Free energy of the Ising antiferromagnet on the quartz net

The infinite quartz net has sites A, B and C in each cell (x,y,z). The bonds are A–B, A–B(−1,0,0), A–C(−1,0,−1), A–C(0,−1,−1), B–C, B–C(0,−1,0) and their translates, where a bare letter means cell 0. Each site has a spin + or −, and δᵢⱼ is 1 for equal spins and 0 otherwise. The Boltzmann weight has a factor (1/2)^δᵢⱼ for each bond. Up to a shift of the energy's zero, that is H = −ΣJσᵢσⱼ with βJ = −0.347. Z sums these weights on a box of N sites with free boundaries. Bound p = lim (ln Z)/N, which is −βf per site.

Bounds are rounded outwards (lower ones down, upper ones up). Gaps and percentages come from the printed numbers.

Label sublattices by z mod 2, and give the states +, − independent probabilities (9/10, 1/10) on A₀, B₁ and C₀; (1/10, 9/10) on A₁, B₀ and C₁. By Gibbs–Bogoliubov, p is at least any state's entropy plus its mean log weight, here 0.3251 + (9/25) ln(1/2), so p ≥ 0.0755.

Order the sites by z, then y, then x, then letter, and write the weight as a product of one factor W per site, which depends on that site and on a few earlier ones, its shield. Summing over the last site turns its W into a number R(shield), and so on backwards, so each site multiplies Z by between min R and max R. Moving a positive factor from some sites in one W to their translates in another leaves p unchanged, and can make R more even. Each site is numbered 0, and its shield 1, 2, … is the first k of its list, but always includes those before the semicolon, with which it interacts.
A: B(−1,0,0), C(−1,0,−1), C(0,−1,−1); C(0,−1,0), C(0,0,−1), C(1,−1,−1), C(1,−1,0), C(1,0,−1), C(0,1,−1), C(−1,1,−1), C(2,−1,−1), C(−1,0,0)
B: A, C(0,−1,0); C(0,0,−1), C(1,−1,−1), C(1,−1,0), C(1,0,−1), C(0,1,−1), C(−1,1,−1), C(2,−1,−1), C(−1,0,0), C(2,−1,0), C(1,1,−1)
C: B; C(1,−1,0), C(0,1,−1), C(−1,1,−1), C(0,0,−1), C(1,0,−1), C(−1,0,0), C(2,−1,0), C(0,−1,0), C(−1,2,−1), C(1,1,−1), C(−2,1,−1)
Shield states are listed up to reversing all spins.

With nothing moved, only the sites that interact with site 0 matter.
A: W = (1/2)^(δ₀₁ + δ₀₂ + δ₀₃), so R(+++) = 1/8 + 1 = 9/8, R(++−) = R(+−+) = R(+−−) = 1/4 + 1/2 = 3/4.
B: W = (1/2)^(δ₀₁ + δ₀₂), so R(++) = 1/4 + 1 = 5/4, R(+−) = 2×1/2 = 1.
C: W = (1/2)^δ₀₁, and R = 1/2 + 1 = 3/2 always.
Hence 3/4 × 1 × 3/2 ≤ e^(3p) ≤ 9/8 × 5/4 × 3/2, and 0.039 ≤ p ≤ 0.249.

At k = 3, move factors from 1,2 of A to 0,3 of B and 2,3 of A to 0,2 of C.
A: W = (1/2)^(δ₀₁ + δ₀₂ + δ₀₃) · (4/5)^(δ₁₂ + δ₂₃), so R(+++) = 2/25 + 16/25 = 18/25, R(++−) = R(+−−) = 1/5 + 2/5 = 3/5, R(+−+) = 1/4 + 1/2 = 3/4.
B: W = (1/2)^(δ₀₁ + δ₀₂) · (5/4)^δ₀₃, so R(+++) = 5/16 + 1 = 21/16, R(++−) = 1/4 + 5/4 = 3/2, R(+−+) = R(+−−) = 5/8 + 1/2 = 9/8.
C: W = (1/2)^δ₀₁ · (5/4)^δ₀₂, so R(+++) = R(++−) = 5/8 + 1 = 13/8, R(+−+) = R(+−−) = 1/2 + 5/4 = 7/4.
Hence 3/5 × 9/8 × 13/8 ≤ e^(3p) ≤ 3/4 × 3/2 × 7/4, and 0.030 ≤ p ≤ 0.226.

At k = 4, move factors from 1,2 of A to 0,3 of B; 1,3 of A to 0,4 of B; 2,3 of A to 0,2 of C; 2,4 of A to 4,0 of C and 1,2 of B to 0,4 of A.
A: W = (1/2)^(δ₀₁ + δ₀₂ + δ₀₃) · (9/11)^(δ₁₂ + δ₂₃) · (5/6)^δ₁₃ · (32/31)^δ₂₄ · (9/8)^δ₀₄, so R(++++) = 0.0810 + 0.5758 = 0.6568, R(+++−) = 0.0697 + 0.6276 = 0.6973, R(++−+) = R(+−−−) = 0.2375 + 0.4223 = 0.6598, R(++−−) = R(+−−+) = 0.20455 + 0.46023 ≈ 0.6648, R(+−++) = 0.234375 + 0.416667 ≈ 0.6510, R(+−+−) = 0.21505 + 0.48387 ≈ 0.6989.
B: W = (1/2)^(δ₀₁ + δ₀₂) · (11/9)^δ₀₃ · (6/5)^δ₀₄ · (8/9)^δ₁₂, so R(++++) = 44/135 + 8/9 = 164/135, R(+++−) = 22/81 + 16/15 = 542/405, R(++−+) = 4/15 + 88/81 = 548/405, R(++−−) = 2/9 + 176/135 = 206/135, R(+−++) = R(+−−−) = 11/15 + 1/2 = 37/30, R(+−+−) = R(+−−+) = 11/18 + 3/5 = 109/90.
C: W = (1/2)^δ₀₁ · (11/9)^δ₀₂ · (31/32)^δ₀₄, so R(++++) = R(++−+) = 341/576 + 1 = 917/576, R(+++−) = R(++−−) = 11/18 + 31/32 = 455/288, R(+−++) = R(+−−+) = 31/64 + 11/9 = 983/576, R(+−+−) = R(+−−−) = 1/2 + 341/288 = 485/288.
Hence, rounding outwards, 0.6510 × 109/90 × 455/288 ≤ e^(3p) ≤ 0.6990 × 206/135 × 983/576, and 0.073 ≤ p ≤ 0.200.

Next, arbitrary moved factors are optimized for each side separately, the lower one by a local search. The upper bound is then the Markov entropy decomposition, which replaces the entropy per site by that of a site given its shield. Gaps are relative to Δ = p, the gain over uniformly random states, which is 0.122 at the midpoint of the best bounds.
k | shield states | p ≥ | p ≤ | gap/Δ | time
1 | 7 | 0.039 | 0.249 | 172% | 0.05 s
2 | 8 | 0.039 | 0.210 | 140% | 0.05 s
3 | 12 | 0.039 | 0.202 | 134% | 0.06 s
4 | 24 | 0.080 | 0.177 | 80% | 0.07 s
6 | 96 | 0.101 | 0.148 | 39% | 0.1 s
8 | 384 | 0.107 | 0.139 | 26% | 0.2 s
10 | 1,536 | 0.111 | 0.133 | 18% | 0.7 s
12 | 6,144 | 0.113 | 0.131 | 15% | 10 s

Adding C(0,−1,0) for A, C(1,−1,−1) for B and C(−1,1,−1) for C at k = 4 divides the gap by 1.7, while adding C(0,0,−1) for B and C(0,1,−1) for C at k = 3 removes 4.7% of it. The table's lower bounds first beat the product state's at k = 4. The Bethe approximation, 0.1178, is not excluded by the bounds. At k = 8, the upper bound is 0.249 with nothing moved, no better with one-site factors, 0.141 with pairs, no better with triples and 0.139 with four-site factors, as with all factors.

The local distribution that attains the k = 12 upper bound has, uncertified, ⟨δᵢⱼ⟩ = 0.279, against 0.180 in the product state. With the weight (1/2)^(δᵢⱼ) changed to w^(δᵢⱼ), the bounds on p are these.
w | product state ≥ | k = 8 ≥ | k = 8 ≤
1/5 | 0.001 | −0.481 | 0.002
1/3 | 0.012 | −0.168 | 0.021
2/5 | 0.027 | −0.048 | 0.051
1/2 | 0.075 | 0.107 | 0.139
3/5 | 0.182 | 0.2435 | 0.2520
2/3 | 0.287 | 0.3271 | 0.3304
4/5 | 0.470 | 0.48230 | 0.48257